Is there a bond in the 4dσ state of LiH³⁺?

An electron in ℝ³ has H = −½Δ − 3/r_A − 1/r_B in atomic units, with A and B fixed R apart. In ξ = (r_A+r_B)/R and η = (r_B−r_A)/R, the level that becomes 4d in the united atom, 4dσ, has axial angular momentum m = 0, one node in ξ and 2 nodes in η. With its energy E(R), does W = E + 3/R have a well, or dip under its limit at infinite R?

Bounds are rounded outwards (lower ones down, upper ones up), with distances after "good to" rounded up. The percentage and the limit on t come from the printed numbers, and are rounded down.

2sσ, 3pσ and 4dσ never cross, so at large R they end at −9/8 (n = 2 on A), −1/2 (n = 3 on A) and −9/32 (n = 4 on A), 4dσ with parabolic numbers n₁ = 1, n₂ = 2. There W ≈ −9/32 + 2/R − 2/R² + 8/R³ (uncertified), which repels at long range through the charges 1 and 2 of the fragments.

With E = −2p²/R², 2r_Ar_B(H−E) is the sum of X = −∂(ξ²−1)∂ + p²(ξ²−1) − 4Rξ on ξ > 1 and Y = −∂(1−η²)∂ + p²(1−η²) − 2Rη on |η| < 1. X's second eigenvalue α and Y's third β grow with p and cancel at the level, so 4dσ lies above a trial energy exactly when α + β > 0 there. On Laguerre and Legendre series, X and Y are diagonal plus a sum of squares. Dropping the squares beyond a cut gives exact floors under α and β, and zeroing the coefficients beyond it gives ceilings. At R = 5.2, cuts at N Laguerre and L Legendre terms give:
N | L | W ≥ | W ≤ | above −9/32?
3 | 4 | −0.029 | 0.078 | yes
3 | 6 | 0.051 | 0.061 | yes
4 | 8 | 0.058 | 0.059 | yes

By the virial theorem the product RE falls as R grows, with slope −⟨−½Δ⟩. So a floor under E at R keeps W ≥ −9/32 inwards as far as (RE + 3)/(−9/32). From R = 80:
E(80) ≥ −0.295, so RW ≥ 80×(−0.295) + 3 = −20.6, good to 73.3.
E(73.3) ≥ −0.296, so RW ≥ 73.3×(−0.296) + 3 = −18.6968, good to 66.5.
E(66.5) ≥ −0.297, so RW ≥ 66.5×(−0.297) + 3 = −16.7505, good to 59.6.
E(59.6) ≥ −0.299, so RW ≥ 59.6×(−0.299) + 3 = −14.8204, good to 52.7.
E(52.7) ≥ −0.301, so RW ≥ 52.7×(−0.301) + 3 = −12.8627, good to 45.8.
E(45.8) ≥ −0.304, so RW ≥ 45.8×(−0.304) + 3 = −10.9232, good to 38.9.
E(38.9) ≥ −0.309, so RW ≥ 38.9×(−0.309) + 3 = −9.0201, good to 32.1.
E(32.1) ≥ −0.315, so RW ≥ 32.1×(−0.315) + 3 = −7.1115, good to 25.3.
E(25.3) ≥ −0.324, so RW ≥ 25.3×(−0.324) + 3 = −5.1972, good to 18.5.
E(18.5) ≥ −0.341, so RW ≥ 18.5×(−0.341) + 3 = −3.3085, good to 11.8.
E(11.8) ≥ −0.378, so RW ≥ 11.8×(−0.378) + 3 = −1.4604, good to 5.2.
E(5.2) ≥ −0.519, so RW ≥ 5.2×(−0.519) + 3 = 0.3012, which isn't negative.
These 12 steps (70 ms) prove W ≥ −9/32 for all R ≤ 80. They exclude neither a well above −9/32 nor one beyond 80. The 2/R alone would allow steps of 2/(9/32) ≈ 7.11; the first is 6.7, and the shortest but the last 6.6.

At R = 5.2, E ≤ −0.5182 lies at least 0.236 under −9/32, which is at least 40.9% of the repulsion 3/5.2. Multiplying both charges by t and dividing R by t multiplies E by t² and the repulsion by t³, so 4dσ would dip under its limit for t < 0.409.